Relaxation rate of a birth–death process with self-repressed production

A count n = 0, 1, 2, … rises by one at rate b(n) = 0.1n(n − 1) + 6/(n + 1) (pairwise autocatalysis + self-repressed production) and falls by one at rate d(n) = 3n/(n + 2) + 0.25n(n + 2) (Michaelis–Menten removal + recombination with an excess partner). Bound the generator's gap Δ, with no cut-off on n.

Bounds are rounded outwards (lower ones down, upper ones up), and the constant B in Hardy's inequality is rounded up. Percentages come from the printed bounds.

For any observable f, the differences f(n+1) − f(n) decay under a tridiagonal matrix whose row n is −d(n), a(n) = b(n) + d(n+1), −b(n+1). Constants drop out, so its lowest level is Δ. A positive trial vector with successive ratios v(n) gives Chen's Barta-type bound Δ ≥ inf κ(n), κ = a(n) − d(n)/v(n−1) − b(n+1)v(n).
With v = 1, κ = (6n³ + 39n² + 78n + 285)/[20(n + 1)(n + 3)], and runs 4.75, 2.55, 2.15, 2.15, 2.29, 2.5, …. Its least value is at n = 2, so Δ ≥ 43/20.
With v = 5/4, κ = (n⁵ + 21n⁴ + 155n³ + 387n² + 732n + 960)/[40(n + 2)(n + 1)(n + 3)], and runs 4, 2.35, 2.325, 2.66, 22/7, 26/7, …. Its least value is at n = 2, so Δ ≥ 93/40.

From π(n+1)/π(n) = b(n)/d(n+1), the equilibrium π runs 0.112, 0.384, 0.329, 0.131, 0.034, 0.0076, …, with median 2. Hardy's inequality gives Δ ≥ 1/(4B), where B is the largest product of a tail's probability and the resistance Σ1/(πb) between it and the median. From the unrounded π, the largest on each side are 0.496 × 0.868 for n ≤ 1 and 0.174 × 1.38 for n ≥ 3. So Δ ≥ 1/(4 × 0.431) ≥ 0.580.

To force κ ≥ x, take p(n) = b(n+1)v(n) from the pivots p(n) = a(n) − x − b(n)d(n)/p(n−1):
n | b | d | a | p at x = 2.65, rounded down | at 2.66, up
0 | 6 | 0 | 7.75 | 5.1 | 5.09
1 | 3 | 1.75 | 6.5 | 2.82 | 2.809
2 | 2.2 | 3.5 | 7.75 | 2.369 | 2.349
3 | 2.1 | 5.55 | 10.1 | 2.53 | 2.479
4 | 2.4 | 8 | 1861/140 | 3.053 | 2.888
5 | 3 | 305/28 | 17.25 | 3.896 | 3.275
6 | 27/7 | 14.25 | 1843/84 | – | 2.498
7 | 4.95 | 217/12 | 27.35 | – | −11.14
As p(5) ≥ b(6), continue with v = 1. Then κ(6 + j) − 2.65 ≥ (3j³ + 47j² + 173j + 57)/[10(j + 7)(j + 9)] ≥ 0, so Δ ≥ 2.65. The pivot −11.14 shows that a finite block has a level at or below 2.66, so Δ ≤ 2.66.

The same two tests, with x optimized:
pivots kept | tail v | Δ ≥ | Δ ≤ | width over the best upper bound | seconds
2 | 9/7 | 2.327 | 4.76 | 92% | 0.1
4 | 11/10 | 2.630 | 2.97 | 13% | 0.1
6 | 1 | 2.6510 | 2.692 | 1.5% | 0.1
7 | 1 | 2.65146 | 2.666 | 0.55% | 0.1
9 | 1 | 2.65203 | 2.6535 | 0.055% | 0.1
11 | 1 | 2.65212 | 2.65228 | 0.0060% | 0.1
13 | 1 | 2.65213 | 2.65216 | 0.0011% | 0.2

So 2.65213 ≤ Δ ≤ 2.65216, a width of 0.0011% of the upper bound. Hardy reaches 22% of that bound, and v = 5/4 reaches 88%. The test function n has ⟨b⟩/Var n ≈ 2.937/1.063, about 1.04 times that bound (uncertified).